Saturation field of competing exchange on a six-coordinated tetragonal net, J = (1, 1, −3)

Spins 1/2 sit on an infinite six-coordinated tetragonal net. Its 3D cell has four sites (A1 to A4), and A4(0,0,−1) is A4 shifted by (0,0,−1) cells. Each cell's twelve bonds form three symmetry classes:
class 1, J₁ = 1: A1–A2, A1–A4(0,0,−1), A2–A3, A3–A4 (making chains)
class 2, J₂ = 1: A1–A1(0,0,1), A2–A2(0,0,1), A3–A3(0,0,1), A4–A4(0,0,1) (making chains)
class 3, J₃ = −3: A1–A2(0,1,1), A1–A4(−1,0,−1), A2–A3(−1,0,1), A3–A4(0,−1,0) (making chains)
H = Σ J Sᵢ·Sⱼ − h Σ Sᶻᵢ counts each bond once, with ħ = 1. Bound h*, the least h at which the fully polarized state is a ground state.

Bounds are rounded outwards (lower ones down, upper ones up), and a tiny safety margin can shift even round values. Gaps and percentages come from the printed bounds.

Let p₁, p₂, p₃ average the singlet projector Π = 1/4 − S·S by class, and n average ν = 1/2 − Sᶻ. A cell's energy exceeds the polarized state's by −4p₁ − 4p₂ + 12p₃ + 4hn. Since 0 ≤ Πᵢⱼ ≤ νᵢ + νⱼ, and the antiferromagnetic couplings sum to 4 at A1, h* ≤ 4.

Give a magnon, or one flipped spin, the amplitudes u = −5, 7, −5, 0 on A1, A2, A3, A4, changing sign with each step along the third axis. A bond's Π is then (Δu)²/2, and by class Σ(Δu)² is 2 × 5² + 2 × 12² = 338, 2 × 10² + 14² = 396 and 2 × 2² + 2 × 5² = 58. So h* ≥ (338 + 396 − 3 × 58)/(2 × 99) = 280/99 > 2.828.

Each of these optimized states lies below the polarized one for h under its entry, by interval arithmetic.
state | h* ≥
one magnon, with Bloch phases (107°, −107°, −146°) per cell | 3.251
twelve unentangled spins, repeated by (1,0,1) (1,0,−2) (0,1,2), with n = 0.03 | 2.913
A search for compact bound states of two, three or four magnons found none that beats one magnon.

Spread the coefficients of −4p₁ − 4p₂ + 12p₃ + 4hn over a cluster to make an operator W, perhaps with added terms whose weights cancel over equivalent places. If W ≥ 0, then summing its symmetry copies shows that no state lies below the polarized one, so h* ≤ h. Here are five of 38 clusters tried with tuned weights, each the best trade-off of bound and simplicity in its size range, except IV, picked as a weaker contrast:
I, a square with four of its 16 neighbours: A1, A2, A2(0,0,1), A1(0,0,1), A3, A4, A4(−1,0,0), A3(−1,0,1)
II, a class-1 bond with six of its ten neighbours and two further sites: A1, A2, A1(0,0,1), A2(0,0,−1), A3, A4(0,0,−1), A4, A3(0,0,−1), A3(−1,0,1), A4(−1,0,−1)
III, a hexagon with six of its 20 neighbours: A1, A2, A2(0,0,−1), A3(−1,0,0), A4(−1,0,0), A1(0,0,1), A3, A4(0,0,−1), A4, A3(0,0,−1), A3(−1,0,1), A4(−1,0,−1)
IV, a hexagon with six of its 20 neighbours: A1, A2, A2(0,0,−1), A3(−1,0,0), A4(−1,0,0), A4(−1,0,−1), A1(0,0,−1), A3(−1,0,−1), A1(0,0,1), A3(−1,0,1), A2(0,0,−2), A4(−1,0,−2)
V, a hexagon with eight of its 20 neighbours: A1, A2, A2(0,0,−1), A3(−1,0,0), A4(−1,0,0), A1(0,0,1), A3, A4(0,0,−1), A4, A3(0,0,−1), A3(−1,0,1), A4(−1,0,−1), A3(−1,0,−1), A4(−1,0,1)
The table has the best h at which a search by Newton's method certified each, to 0.001, with the number of free weights in brackets.
cluster | sites | equal weights | tuned weights | added pair terms | added three-site terms | gap relative to 3.251 | seconds
I | 8 | 4.866 | 3.723 (5) | 3.723 (15) | 3.723 (37) | 15% | 1
II | 10 | 4.833 | 3.723 (8) | 3.712 (28) | 3.712 (99) | 14% | 2
III | 12 | 4.424 | 3.712 (12) | 3.708 (48) | not run | 14% | 4
IV | 12 | 4.684 | 4.001 (4) | 4.001 (16) | not run | 23% | 4
V | 14 | 4.030 | 3.712 (15) | 3.708 (65) | not run | 14% | 33

At h = 3.72, number the sites of III from 1 to 12 and share out these weights evenly:
Π, class 1, total −4: −0.62 over 1–2; −1.07 over 1–8, 2–7; −0.93 over 3–10, 6–9; −0.38 over 4–5; −1 over 7–9, 8–10
Π, class 2, total −4: −2.8 over 1–6, 2–3; −0.02 over 4–11, 5–12; −1.18 over 7–10, 8–9
Π, class 3, total 12: −0.02 over 1–12, 2–11; 12.02 over 3–4, 5–6
ν, total 14.88: 4.79 over 1, 2; 3.59 over 3, 6; 0.66 over 4, 5; 2.97 over 7, 8; 2.84 over 9, 10; 0.03 over 11, 12
With 1 to 6 flipped spins, W's lowest levels are 0.0013, 0.0081, 0.016, 0.19, 0.58, 1.2, and no other sector of flipped spins goes below the least of them. Interval Cholesky factorization proves W ≥ 0.0012 outside the polarized state, where it vanishes, so h* ≤ 3.72. The table's 3.712 comes from a separate certificate at that h, with the weights tuned to seven decimals.

The best upper bound is the table's entry for III with added pair terms, whose certificate isn't printed. So 3.251 ≤ h* ≤ 3.708. Cluster III closes 39% of the distance from 4 to 3.251. No state tried beats the single magnon's 3.251, but the bounds leave room for one.